Frustrating spins 1/2 and 1 on a polyhedron of 10 triangles and 3 quadrilaterals

Sites 1, 5, 6, 7, 8, 10 have spin s = 1/2; sites 2, 3, 4, 9 have spin s = 1. H = Σ J Sᵢ·Sⱼ over 21 bonds:
J = 2 on 2–6, 2–7, 4–6, 4–8, 7–9, 8–9
J = 1 on 1–6, 1–7, 2–3, 3–4, 3–9, 5–6, 5–8, 7–10, 8–10
J = x on 1–2, 4–5, 6–7, 6–8, 7–8, 9–10
As x rises from 0, bound the first point x* at which the ground state's total spin changes.

Bounds are rounded outwards (lower ones down, upper ones up), and the intercepts and slopes of the states' lines are rounded up. Percentages come from the printed bounds.

Write H = A + xB. For x ≤ 0, Lieb–Mattis applies to the sublattices {1,2,4,5,9,10} and {3,6,7,8}, of spins 3×1/2 + 3×1 = 9/2 and 1 + 3×1/2 = 5/2, so S = 2. Let E be the lowest energy with S = 2, and F that of the other 7 sectors. Certified diagonalization (<0.1 s) gives, at x = 0:
S | multiplets | energy ≥ | slope ⟨B⟩ ≤
0 | 102 | −12.267 | 0.088
1 | 250 | −13.070 | 1.126
2 | 276 | −13.804 | 1.978
3 | 204 | −11.582 | 1.908
4 | 107 | −8.206 | 1.940
5 | 39 | −3.234 | 2.007
The 2 sectors left out have energy ≥ 3.154.

Split B into solvable pieces, with S(…) summing spins:
  0.5 S(6,7,8)² ≥ 0.5×(1/2)×(3/2) = 0.375
  S₁·S₂ ≥ −(1/2)×(1 + 1) = −1; likewise S₄·S₅ and S₉·S₁₀
Subtract the squares' s(s+1) terms, 1.5×0.75 = 1.125. So B ≥ 0.375 − 3×1 − 1.125 = −3.75. By Weyl, F ≥ −13.07 − 3.75x while E's state at x = 0 gives E ≤ −13.803 + 1.978x, so x* ≥ 0.733/5.728 ≥ 0.127.

E and F are concave, so they lie above their chords and below their states' lines ⟨A⟩ + x⟨B⟩. The spin holds while one of E's lines is under F's chords, and has changed once one of F's lines is under E's chords. A coarse scan first finds the spin changed at x = 1, so start there.
x = 1: E ≥ −12.031 with line −13.385 + 1.356x, and F ≥ −12.587 (S = 1) with line −11.802 − 0.784x.
  −13.803 + 1.978x minus F's chord is −0.733 at 0 and 0.762 at 1, so x* ≥ 1×0.733/1.495 ≥ 0.49.
  −11.802 − 0.784x minus E's chord is 2.002 at 0 and −0.555 at 1, so x* ≤ 1×2.002/2.557 ≤ 0.79.
x = 0.6: E ≥ −12.669 with line −13.728 + 1.767x, and F ≥ −12.49 (S = 1) with line −12.971 + 0.803x.
  [0, 0.6] is safe: at worst, at 0.6, −12.667 < −12.490.
  −13.728 + 1.767x minus F's chord is −0.1778 at 0.6 and 0.626 at 1, so x* ≥ 0.6 + 0.4×0.1778/0.8038 ≥ 0.688.
  −11.802 − 0.784x minus E's chord is 0.3966 at 0.6 and −0.555 at 1, so x* ≤ 0.6 + 0.4×0.3966/0.9516 ≤ 0.767.
x = 0.8: E ≥ −12.33 with line −13.62 + 1.614x, and F ≥ −12.467 (S = 1) with line −12.132 − 0.418x.
  −13.62 + 1.614x minus F's chord is −0.1616 at 0.6 and 0.1382 at 0.8, so x* ≥ 0.6 + 0.2×0.1616/0.2998 ≥ 0.707.
  −12.132 − 0.418x minus E's chord is 0.2862 at 0.6 and −0.1364 at 0.8, so x* ≤ 0.6 + 0.2×0.2862/0.4226 ≤ 0.736.
x = 0.72: E ≥ −12.4613 with line −13.6737 + 1.6841x, and F ≥ −12.4388 (S = 1) with line −12.2318 − 0.2873x.
  [0.6, 0.72] is safe: at worst, at 0.72, −12.461 < −12.439.
  −13.6737 + 1.6841x minus F's chord is −0.022348 at 0.72 and 0.14058 at 0.8, so x* ≥ 0.72 + 0.08×0.022348/0.162928 ≥ 0.7309.
  −12.2318 − 0.2873x minus E's chord is 0.022644 at 0.72 and −0.13164 at 0.8, so x* ≤ 0.72 + 0.08×0.022644/0.154284 ≤ 0.7318.

So 0.7309 ≤ x* ≤ 0.7318. The width is 0.12% of the lower end, and Weyl's bound reached 17% of that end. To first order in x, S = 0 would cross at (−12.267 + 13.804)/(1.978 − 0.088) ≈ 0.813. Classical spins start to cant near 0.800. Further diagonalization finds a ground state with S = 1 at x = 0.734, 1, 1.5 and 2; S = 0 at x = 3, 5 and 10.